A strict-correlation bound on the ground state of six electrons hopping on 8 sites of a diamond lattice

A finite lattice model has six spin-½ electrons, at most two per site. With coordinates in units of 1/√3, the sites are A (3,1,0), B (2,2,1), C (1,1,2), D (3,3,2), E (2,0,3), F (0,2,3), G (2,4,3), H (1,3,4). The Coulomb pair energy 100/r is rounded to w = 100, 61, 52, 43, 40, 35 at squared distances r² = 1, 8/3, 11/3, 16/3, 19/3, 8. A pair on one site has w = 300. An attraction −w to A (−300 on the site itself) gives the rounded site energies v = A −300, B −100, C −61, D −61, E −52, F −40, G −40, H −35. With n_i counting the particles on site i, the Hamiltonian is Ĥ = T + Σ v_i n_i + W, where W is the total repulsion and T hops with amplitude −t = −30 along the bonds AB, BC, BD, CE, CF, DG, FH, GH. E₀ is its lowest eigenvalue.

Bounds are rounded outwards (lower ones down, upper ones up). Gaps come from the printed numbers.

The pair energies are
    A   B   C   D   E   F   G   H
A 300 100  61  61  52  40  40  35
B     300 100 100  61  61  61  52
C         300  61 100 100  52  61
D             300  52  52 100  61
E                 300  61  43  52
F                     300  61 100
G                         300 100
H                             300

Upper bounds. Without hopping, the best configuration (list of occupied sites) is AADEFG, with repulsion 1055 and site energy −793, so E₀ ≤ 262. A trial vector from diagonalizing 3136 states of least |S_z| gives E₀ ≤ 146.22, with ⟨n⟩ = A 1.87, B 0.25, C 0.33, D 0.72, E 0.88, F 0.74, G 0.64, H 0.57. Gaps are relative to the 115.78 that hopping gains.

Lower bounds. For any potential u, Ĥ = (T + Σ (v_i + u_i) n_i) + (W − Σ u_i n_i). The first part describes free fermions, and is at least the sum of its lowest filled levels, which are rounded down here. The second is classical, and is at least its minimum over the 784 configurations.
1. Take u = 0. The filled levels sum to −2·304.57 − 2·130.39 − 2·90.76 = −1051.44. The classical minimum is 910, at ADEFGH. So E₀ ≥ −141.44 (gap 248%).
2. Take u = −v, which leaves bare hopping. The filled levels sum to −2·65.81 − 2·38.85 − 2·35.81 = −280.94. The classical minimum is 1055 − 793 = 262, at AADEFG. So E₀ ≥ −18.94 (gap 143%).
3. Take the mean field of the trial occupations, Σ_{j≠i} w_ij ⟨n_j⟩ + 150⟨n_i⟩, rounded and shifted: u = (78, 85, 51, 38, 5, 9, 3, 0). The filled levels sum to −2·226.45 − 2·89.54 − 2·68.94 = −769.86. The classical minimum is 940 − 215 = 725, at ABDEFH. So E₀ ≥ −44.86 (gap 165%).
4. Maximize over u, which is Kohn–Sham theory with the strictly correlated functional, and round: u = (195, 81, 63, 24, 4, 10, 3, 0). The filled levels sum to −2·117.09 − 2·88.52 − 2·67.65 = −546.52. The classical minimum is 1112 − 488 = 624, at AABEFG (tied with AACDEH, AACEGH, AADEFG and ABCEGH). So E₀ ≥ 77.48 (gap 59%).

Before u is rounded, mixtures of the free ground states and of the classical minima share one density, A 1.77, B 0.31, C 0.53, D 0.55, E 1.00, F 0.47, G 0.83, H 0.53 (uncertified; rounding makes them total 5.99). The determinant of the filled levels is itself a trial state, with energy at most 250.8. The gap of 68.74 has two sources: the trial vector lies 41.08 above step 4's sum of levels and 27.66 above its classical minimum. Eight of the vector's likeliest configurations are
configuration | repulsion W | Σu | W − Σu above its minimum | probability
AADEFG | 1055 | 431 | 0 | 0.189
AADEFH | 1054 | 428 | 2 | 0.167
AAEFGH | 1051 | 407 | 20 | 0.064
AACDEH | 1105 | 481 | 0 | 0.064
AABEFG | 1112 | 488 | 0 | 0.047
AACDEG | 1136 | 484 | 28 | 0.038
AACEGH | 1084 | 460 | 0 | 0.036
AACDFG | 1130 | 490 | 16 | 0.033

Changing the hopping, with u optimized anew and each gap relative to that hopping's gain:
t | E₀ ≥, with u = 0 | E₀ ≥, best u | E₀ ≤ | gap
2 | −13.5 | 255.77 | 260.56 | 333%
5 | −20.0 | 242.22 | 254.94 | 180%
20 | −84.6 | 149.50 | 198.77 | 78%
30 | −141.5 | 77.48 | 146.22 | 59%
50 | −271.9 | −79.01 | 20.19 | 41%
200 | −1493.3 | −1403.99 | −1196.28 | 14%